Onsager's bound for 10 ions in a round harmonic trap

10 classical point ions move in three dimensions: 2 of kind A (charge q = 1, stiffness s = 1) and 8 of kind B (charge q = 3, stiffness s = 6). A pair at distance r has the energy qq′/r, and the trap gives each particle qsρ²/2, where ρ is its distance from the centre. A charge 4 of the same sign is fixed at the centre. Enclose the lowest energy E₀.

Bounds are rounded outwards (lower ones down, upper ones up). Percentage gaps come from the printed bounds.

Onsager's idea is to smear each charge over a ball of radius a. By Newton's theorem that can only lower the repulsions, and it adds the self-energy 3q²/(5a). The result is a charged fluid, whose energy is convex in its density, so it can't lie below the fluid's equilibrium.

The fluid. A layer that encloses the charge y balances at ρ³ = y/s, and adds (3/2)(sy²)^(1/3) per unit charge, whose integral is 0.9(sy⁵)^(1/3). Stiffer kinds lie inside, with empty gaps between them.
kind | y | ρ | energy
B | 4 to 28 | 0.874 to 1.671 | 405.753
A | 28 to 30 | 3.037 to 3.107 | 28.316
The total is 434.069.

Smearing also raises a particle's trap energy by (3/10)qsa². The two costs are least at a³ = q/s, when the ball has the fluid's density, and then total 0.9q²/a. The table uses the unrounded a.
kind | a | cost each | cost in all
A | 1 | 0.9 | 1.800
B | 0.7937 | 10.20536 | 81.643
Subtracting 83.443 gives E₀ ≥ 350.62.

The best of 300 numerical descents gives 350.62 ≤ E₀ ≤ 358.51. Its particles lie at these ρ:
kind | fluid | crystal | 2a | median distance to the nearest particle of any kind
A | 3.04–3.11 | 2 at 2.99 | 2.00 | 2.53
B | 0.87–1.67 | 8 at 1.24 | 1.59 | 1.47

Overlapping balls account for 0.1% of the gap (uncertified, from unrounded values): 16 BB pairs within 1.59, the closest at 1.47. The rest is the smeared crystal's energy above the fluid's. Relative to the correlation energy, 75.56, by which the crystal undercuts the 434.069 of the fluid, the gap is 10%. Other shapes, each at its best size, do no better:
smearing | lower bound | gap
hollow spheres | 346.4 | 16%
Gaussian clouds | 347.7 | 14%
balls of one radius, 0.797 | 350.53 | 11%

By the virial theorem the trap holds a third of E₀, so in any ground state its energy is between 116.87 and 119.51.